An organic radical with 18 nuclei, in a field

An electron spin 1/2 has H = 60 Sᶻ + Σ A S·I (model values, MHz) with 6 × ¹H (I = 1/2, A = 15), 2 × ¹H (I = 1/2, A = 6), 4 × ¹³C (I = 1/2, A = 5) and 6 × ¹H (I = 1/2, A = 1). Bound the lowest energy E at M = Sᶻ + Σ Iᶻ = −13/2, 1/2 and 13/2.

Bounds are rounded outwards (lower ones down, upper ones up), and the pieces' minima and the coefficients in Hψ/ψ are rounded down. Gains and percentages come from the printed bounds.

A star of bonds has no sign problem, so by Perron–Frobenius each group's total spin K is maximal in the lowest state, K = (3, 1, 2, 3). Give each a piece A S·K + βSᶻ − μm, with m = Sᶻ + Kᶻ. These sum to H − μM if Σβ = 60 + 3μ, and then E ≥ μM + the sum of their minima. Their lower Breit–Rabi levels are −A/4 − μm − ½√(A²(K+½)² + 2Aβm + β²), or AK/2 ± β/2 − μm in the stretched states m = ±(K+½). With μ = 0, β = (33, 13, 12, 2) gives E ≥ −43.500 − 10.556 − 12.208 − 2.812 = −69.076 at every M.

Barta's bound is E ≥ min Hψ/ψ for any ψ > 0, with the off-diagonal elements made negative. View a group as 2K qubits with n up, and take ψ = Π zⁿ. To the diagonal energy, flip-flops add −Σ|A|z(2K − n)/2 with the electron up, and −Σ|A|n/(2z) with it down.

M = −13/2. The basis state Sᶻ = −1/2, Kᶻ = (0, −1, −2, −3) gives E ≤ −(60 − 6×1 − 5×2 − 1×3)/2 = −20.5. With μ = −5.6 the minima are:
  A = 15, β = 32, at m = −3/2: −3.75 − 8.4 − ½√(52.5² − 1440 + 32²) ≥ −36.339
  A = 6, β = 4.4, at m = −1/2: −1.5 − 2.8 − ½√(9² − 26.4 + 4.4²) ≥ −8.600
  A = 5, β = 9.1, at m = −3/2: −1.25 − 8.4 − ½√(12.5² − 136.5 + 9.1²) ≥ −14.714
  A = 1, β = −2.3, at m = −7/2 (stretched): 1.5 + 1.15 − 19.6 ≥ −16.950
So E ≥ −36.339 − 8.600 − 14.714 − 16.950 + 36.4 = −40.203. With z = (0.91, 0.24, 0.19, 0.033), Hψ/ψ is at least:
  electron up, Σn = 2: −46.389 + 14.325n₁ + 3.72n₂ + 2.975n₃ + 0.516n₄, least at (0, 0, 0, 2): −45.357
  electron down, Σn = 3: 2 − 15.742n₁ − 15.5n₂ − 15.658n₃ − 15.652n₄, least at (3, 0, 0, 0): −45.226
So E ≥ −45.357 by Barta. Diagonalizing 29 states certifies [−36.3429, −36.3428], with ⟨Kᶻ⟩ ≈ (−0.58, −0.87, −1.82, −2.99).

M = 1/2. The basis state Sᶻ = −1/2, Kᶻ = (3, 1, 0, −3) gives E ≤ −(60 + 15×3 + 6×1 − 1×3)/2 = −54. With μ = −2.2 the minima are:
  A = 15, β = 19.9, at m = 5/2: −3.75 + 5.5 − ½√(52.5² + 1492.5 + 19.9²) ≥ −32.327
  A = 6, β = 10.3, at m = 1/2: −1.5 + 1.1 − ½√(9² + 61.8 + 10.3²) ≥ −8.289
  A = 5, β = 21.5, at m = −1/2: −1.25 − 1.1 − ½√(12.5² − 107.5 + 21.5²) ≥ −13.653
  A = 1, β = 1.7, at m = −7/2 (stretched): 1.5 − 0.85 − 7.7 ≥ −7.050
So E ≥ −32.327 − 8.289 − 13.653 − 7.050 − 1.1 = −62.419. With z = (1.7, 1.8, 2.3, 1), Hψ/ψ is at least:
  electron up, Σn = 9: −115.3 + 20.25n₁ + 8.4n₂ + 8.25n₃ + n₄, least at (0, 0, 3, 6): −84.55
  electron down, Σn = 10: 2 − 11.912n₁ − 4.667n₂ − 3.587n₃ − n₄, least at (6, 2, 2, 0): −85.98
So E ≥ −85.98 by Barta. Diagonalizing 167 states certifies [−58.513, −58.512], with ⟨Kᶻ⟩ ≈ (2.74, 0.65, 0.54, −2.98).

M = 13/2. The basis state Sᶻ = −1/2, Kᶻ = (3, 1, 2, 1) gives E ≤ −(60 + 15×3 + 6×1 + 5×2 + 1×1)/2 = −61. With μ = −0.4 the minima are:
  A = 15, β = 30, at m = 5/2: −3.75 + 1 − ½√(52.5² + 2250 + 30²) ≥ −41.177
  A = 6, β = 11.8, at m = 1/2: −1.5 + 0.2 − ½√(9² + 70.8 + 11.8²) ≥ −9.830
  A = 5, β = 11, at m = 3/2: −1.25 + 0.6 − ½√(12.5² + 165 + 11²) ≥ −11.165
  A = 1, β = 6, at m = 1/2: −0.25 + 0.2 − ½√(3.5² + 6 + 6²) ≥ −3.733
So E ≥ −41.177 − 9.830 − 11.165 − 3.733 − 2.6 = −68.505. With z = (4.92, 13.8, 16.8, 87.8), Hψ/ψ is at least:
  electron up, Σn = 15: −737.6 + 44.4n₁ + 44.4n₂ + 44.5n₃ + 44.4n₄, least at (6, 2, 1, 6): −71.5
  electron down, Σn = 16: 2 − 9.025n₁ − 3.218n₂ − 2.649n₃ − 0.506n₄, least at (6, 2, 4, 4): −71.206
So E ≥ −71.5 by Barta. Diagonalizing 29 states certifies [−64.2650, −64.2649], with ⟨Kᶻ⟩ ≈ (2.97, 1.00, 1.99, 1.01).

Each bound's distance from the upper end of E's enclosure, relative to that end's gain below the basis state. The last two bounds optimize a log ψ that is quadratic in the n's:
M | gain | pieces | Barta | quadratic, lower | quadratic, upper
−13/2 | 15.8428 | 24% | 57% | −36.3472 (0.028%) | −36.3428 (<0.01%)
1/2 | 4.512 | 87% | 609% | −59.66 (25%) | −58.486 (0.58%)
13/2 | 3.2649 | 130% | 222% | −64.42 (4.8%) | −64.2648 (<0.01%)